A two-dimensional donor at the focus of a hard half ellipse

Let r₁ and r₂ be the distances from z = −0.5 and z = 0.5 on the axis. An electron is kept to r₁ + r₂ < 1.5 and z > 0, with ψ = 0 on the boundary and H = −½∇² − 1/r₂, in effective atomic units. Enclose E, the lowest level that is odd in y, in the continuum (y, z) plane.

Bounds are rounded outwards (lower ones down, upper ones up), as are the least and greatest ratios before they are added. Gaps come from the printed numbers.

Removing the wall gives E ≥ −2/9. The disc of radius 0.25 about the nucleus fits inside, so a local-energy bound in it gives E ≤ 109.2. The disc of radius 0.75 contains the cavity, so a local-energy bound in it gives E ≥ 10.2685.

With ξ, η = (r₁ ± r₂) and ψ = y f(ξ)g(η), 2r₁r₂(H − ε)ψ/ψ = α(ξ) + β(η), where
  αf = (1 − ξ²)f″ − 3ξf′ − (½εξ² + ξ)f,
  βg = (η² − 1)g″ + 3ηg′ + (½εη² − η)g.
For positive f and g that vanish at the wall, min α + min β ≥ 0 proves E ≥ ε, and max α + max β ≤ 0 proves E ≤ ε, since (H − ε)ψ/ψ then has one sign (Barta). Put ξ = 1 + ½t in f and η = 1 − t in g, with derivatives in t from now on. When a quotient's numerator and denominator are expanded in t^j(1 − t)^(n − j), it is a weighted mean of the ratios of their coefficients.

At ε = 28:
  αf = −(4t + t²)f″ − (6 + 3t)f′ − (15 + 14.5t + 3.5t²)f, and a finite α needs f″(1) = −(9/5)f′(1),
  f = (1 − t)(16 − 2t − 5t² + t³) = 16 − 18t − 3t² + 6t³ − t⁴,
  α = (−132 + 20t + 42t² + 40.5t³ + 3t⁴ − 3.5t⁵)/(16 − 2t − 5t² + t³),
  with ratios −132/16 ≈ −8.250, −640/78 ≈ −8.205, −1198/147 ≈ −8.150, −1033.5/134 ≈ −7.713, −370/59 ≈ −6.271, −30/10 ≈ −3.000.
  βg = −(2t − t²)g″ − (3 − 3t)g′ + (13 − 27t + 14t²)g, and a finite β needs g″(1) = 0,
  g = (1 − t)(2 + 5t + 2t² − 2t³ − 2t⁴ + t⁵) = 2 + 3t − 3t² − 4t³ + 3t⁵ − t⁶,
  β = (17 + 41t + 9t² + 20t³ − 79t⁴ + 87t⁵ − 55t⁶ + 14t⁷)/(2 + 5t + 2t² − 2t³ − 2t⁴ + t⁵),
  with ratios 17/2 ≈ 8.500, 160/19 ≈ 8.421, 612/74 ≈ 8.270, 1275/153 ≈ 8.333, 1506/180 ≈ 8.367, 1032/120 ≈ 8.600, 372/42 ≈ 8.857, 54/6 ≈ 9.000.
Since −8.25 + 8.27 > 0, E ≥ 28.

At ε = 30:
  αf = −(4t + t²)f″ − (6 + 3t)f′ − (16 + 15.5t + 3.75t²)f,
  f = (1 − t)(17 − 3t − 6t² + 2t³) = 17 − 20t − 3t² + 8t³ − 2t⁴,
  α = (−152 + 24.5t + 6.75t² + 24.25t³ − 8.5t⁴ − 7.5t⁵)/(17 − 3t − 6t² + 2t³),
  with ratios −152/17 ≈ −8.941, −735.5/82 ≈ −8.970, −1415.25/152 ≈ −9.311, −1328.5/136 ≈ −9.768, −601.75/59 ≈ −10.199, −112.5/10 ≈ −11.250.
  βg = −(2t − t²)g″ − (3 − 3t)g′ + (14 − 29t + 15t²)g,
  g = (1 − t)(5 + 14t + 6t² − 7t³ − 5t⁴ + 3t⁵) = 5 + 9t − 8t² − 13t³ + 2t⁴ + 8t⁵ − 3t⁶,
  β = (43 + 131t + 42t² − 40t³ − 147t⁴ + 226t⁵ − 162t⁶ + 45t⁷)/(5 + 14t + 6t² − 7t³ − 5t⁴ + 3t⁵),
  with ratios 43/5 ≈ 8.600, 432/49 ≈ 8.816, 1731/195 ≈ 8.877, 3640/408 ≈ 8.922, 4238/482 ≈ 8.793, 2833/321 ≈ 8.826, 986/112 ≈ 8.804, 138/16 ≈ 8.625.
Since −8.94 + 8.93 < 0, E ≤ 30.

Polynomials fitted to flatten α and β do better, and are checked exactly. Numerical solutions guide the fits and each ε. The ranges are taken at ε ≈ E, and gaps are relative to the rise 29.3 above the free level. Degree 2 gave no enclosure.
degree | range of α | range of β | lower | upper | relative gap | seconds
3 | 2.5 | 3.2 | 22 | 38 | 0.55 | 0.2
4 | 0.071 | 0.88 | 28.2 | 30.5 | 0.078 | 0.1
6 | 2.6e-4 | 0.018 | 29.086 | 29.125 | 0.0013 | 0.1
8 | 1.0e-6 | 3.3e-4 | 29.10520 | 29.10590 | 2.4e-5 | 0.1
11 | 9.9e-10 | 3.5e-7 | 29.10554875 | 29.10554951 | 2.6e-8 | 0.2
15 | 3.0e-14 | 1.1e-9 | 29.1055491235 | 29.1055491258 | 7.8e-11 | 0.2
α and β approach the separation constants −8.659 and 8.659 (uncertified).

Varying the wall's ξ:
wall's ξ | lower | upper
1.35 | 42.40811 | 42.40812
1.5 | 29.10554 | 29.10555
1.7 | 19.73899 | 19.73900
1.9 | 14.40144 | 14.40145